Choosing moments to bound the energy of a seven-site cluster with 16 bonds in the attractive Hubbard model

The seven sites have one orbital each, and the 16 bonds are 1–2–3–4–5–6, 1–3, 1–4, 1–5, 1–6, 2–4, 2–5, 2–6, 3–5, 3–6, 3–7 and 4–6. The Hamiltonian is H = −t Σ hᵢⱼ + U Σ nᵢ↑nᵢ↓, where hᵢⱼ = Σσ (c†ᵢσ cⱼσ + h.c.) hops along a bond. Here t = 1 and U = −2, so energies are in units of t.

E₀ is the lowest energy of this finite lattice model with seven electrons. Which of 11 families of constraints raise a lower bound on it most?

Bounds are rounded outwards (lower ones down, upper ones up). Unless stated otherwise, gaps and percentages come from the printed numbers.

The one-electron levels are −5.0340, −0.5135, 1 (four times) and 1.5475, so seven free electrons leave an open shell, with three in the four orbitals at 1, at a total of −8.10. With the interaction, the best determinant found gives E₀ ≤ −12.706065, and a Lanczos vector of spin 1/2 over 1225 determinants gives E₀ ≤ −12.813737. Their difference, 0.107672, serves as the correlation energy.

A ground state chosen with total Sᶻ = ½ makes the matrix ⟨A†B⟩ positive semidefinite for A, B in any list of operators, and has ⟨A†(Σnᵢ − 7)⟩ = ⟨A†(Sᶻ − ½)⟩ = 0, so the least ⟨H⟩ under these conditions is a lower bound. The first list has 1, cᵢσ, nᵢ, nᵢ↑nᵢ↓, cᵢ↑cᵢ↓, the spins Sᵢ and their adjoints. Averaging over the 120 permutations of the sites that preserve H leaves 58 unknown moments, and the bound is −14.095015, which up to rounding is the free value plus U for three pairs. No state has the optimal moments found. They make site 3 empty, single and double with probabilities p₀ = 0.633, p₁ = 0.000 and p₂ = 0.367, for which Cauchy–Schwarz limits √(⟨h₁₃⟩² + ⟨h₂₃⟩² + ⟨h₃₄⟩² + ⟨h₃₅⟩² + ⟨h₃₆⟩² + ⟨h₃₇⟩²) to √(8p₁)(√p₀ + √p₂) = 0.00, yet they have √(0.456² + 0.456² + 0.456² + 0.456² + 0.456² + 1.636²) = 1.93.

At site 1 the equations of motion are
  [c₁↑, H] = −c₂↑ − c₃↑ − c₄↑ − c₅↑ − c₆↑ − 2n₁↓c₁↑,
  [n₁↓c₁↑, H] = −2n₁↓c₁↑ − (n₁↓c₂↑ − S⁻₁c₂↓ + c†₂↓c₁↑c₁↓) − (n₁↓c₃↑ − S⁻₁c₃↓ + c†₃↓c₁↑c₁↓) − (n₁↓c₄↑ − S⁻₁c₄↓ + c†₄↓c₁↑c₁↓) − (n₁↓c₅↑ − S⁻₁c₅↓ + c†₅↓c₁↑c₁↓) − (n₁↓c₆↑ − S⁻₁c₆↓ + c†₆↓c₁↑c₁↓).
They suggest some of these 11 candidates, each taken together with adjoints, spin-rotated images and i ↔ j:
- Hubbard operators: nᵢ↓cᵢ↑ on the 7 sites
- bond hops: c†ᵢσ cⱼσ′ on the 16 bonds
- bond pairs: cᵢσ cⱼσ′ on the 16 bonds
- spin-dressed electrons: Sᶻᵢcⱼ↑ + S⁻ᵢcⱼ↓ on the 16 bonds
- pair-dressed holes: c†ⱼ↓cᵢ↑cᵢ↓ on the 16 bonds
- exchange operators: Sᵢ·Sⱼ on the 16 bonds
- spin twists: Sᵢ×Sⱼ on the 16 bonds
- distant spin dressings: Sᶻᵢcₖ↑ + S⁻ᵢcₖ↓ on the 5 pairs i, k two bonds apart
- distant pair dressings: c†ₖ↓cᵢ↑cᵢ↓ on the 5 pairs i, k two bonds apart
- two-site density matrices: ρ ⪰ 0 on the 16 bonds
- three-site density matrices: ρ ⪰ 0 on the 25 connected triples

Each round tries every candidate left. The table gives the share of the remaining gap that it closes, and the best is kept. A row ends when its family is kept. We stop after six rounds. Figures for sets whose bounds aren't printed use unrounded values.

candidate | round 1 | round 2 | round 3 | round 4 | round 5 | round 6
Hubbard operators | 73% | 68%
bond hops | 92%
bond pairs | 0% | 18% | 31% | 14% | 40% | 32%
spin-dressed electrons | 32% | 53% | 33% | 21% | 59%
pair-dressed holes | 0% | 19% | 35% | 38%
exchange operators | 0% | 0.3% | 13% | 1% | 1% | 7%
spin twists | 0% | 1% | 15% | 3% | 8% | 4%
distant spin dressings | 1% | 0% | 12% | 10% | 21% | 26%
distant pair dressings | 0% | 0% | 7% | 12% | 17% | 52%
two-site density matrices | 41% | 11% | 22% | 0% | 0% | 0%
three-site density matrices | 50% | 24% | 37%

round | added | moments | largest block | seconds for the kept set | E₀ ≥ | gap/correlation energy
1 | bond hops | 134 | 33 | 0.2 | −12.912089 | 91%
2 | Hubbard operators | 146 | 33 | 0.2 | −12.844816 | 29%
3 | three-site density matrices | 399 | 33 | 0.5 | −12.833369 | 18%
4 | pair-dressed holes | 413 | 33 | 0.4 | −12.825923 | 11%
5 | spin-dressed electrons | 441 | 33 | 0.8 | −12.818760 | 4.7%
6 | distant pair dressings | 476 | 34 | 0.8 | −12.816162 | 2.3%

The pair-dressed holes work together with the bond hops: they raise the bound by under 0.001 in round 1, but by 0.019 in round 2. Once the bond hops are in, the gain from Hubbard operators falls from 0.932 to 0.067273. Leaving one family out of the final set multiplies its gap by 11 (bond hops), 9.4 (Hubbard operators), 1.71 (three-site density matrices), 5.4 (pair-dressed holes), 4.2 (spin-dressed electrons) and 2.1 (distant pair dressings).

Here are some uncertified moments of the optima found, beside the symmetry-averaged trial state's. Some spin correlations are left out.

moment | round 1 | round 2 | round 6 | trial state
⟨n₁⟩ | 0.952 | 0.948 | 0.950 | 0.950
⟨n₃⟩ | 0.580 | 0.587 | 0.569 | 0.566
⟨n₇⟩ | 1.658 | 1.676 | 1.683 | 1.685
⟨n₁↑n₁↓⟩ | 0.341 | 0.331 | 0.330 | 0.330
⟨n₃↑n₃↓⟩ | 0.142 | 0.134 | 0.116 | 0.114
⟨n₇↑n₇↓⟩ | 0.729 | 0.740 | 0.740 | 0.741
⟨h₁₂⟩ | 0.395 | 0.399 | 0.400 | 0.399
⟨h₁₃⟩ | 0.507 | 0.506 | 0.507 | 0.508
⟨h₃₇⟩ | 1.268 | 1.274 | 1.271 | 1.271
⟨S₁·S₂⟩ | – | – | −0.013 | −0.013
⟨S₁·S₃⟩ | – | – | −0.022 | −0.022
⟨S₃·S₇⟩ | – | – | −0.120 | −0.120

With the multipliers checked in interval arithmetic, the families kept give −12.816162 ≤ E₀ ≤ −12.813737. For other values of U, here is the bracket with the first list and Hubbard operators, and the share of it that one more family closes.

U | −8 | 1 | 2 | 4 | 8 | 16
E₀ ≤ | −29.163 | −6.843 | −5.828 | −4.367 | −2.778 | −1.546
E₀ ≥ | −30.012 | −7.169 | −6.463 | −5.579 | −4.418 | −3.052
bond hops | 67% | 65% | 71% | 76% | 74% | 76%
bond pairs | 0% | 4% | 8% | 16% | 21% | 25%
spin-dressed electrons | 34% | 88% | 91% | 94% | 96% | 98%
pair-dressed holes | 30% | 2% | 7% | 9% | 6% | 6%
exchange operators | 0% | 0% | 0% | 0% | 0% | 0%
spin twists | 0% | 0% | 0% | 0% | 0% | 0%
distant spin dressings | 0.1% | 1% | 1% | 2% | 1% | 0.1%
distant pair dressings | 1% | 0.1% | 0.2% | 0.2% | 0.1% | 0%
two-site density matrices | 50% | 35% | 38% | 42% | 50% | 62%
three-site density matrices | 68% | 47% | 52% | 59% | 67% | 75%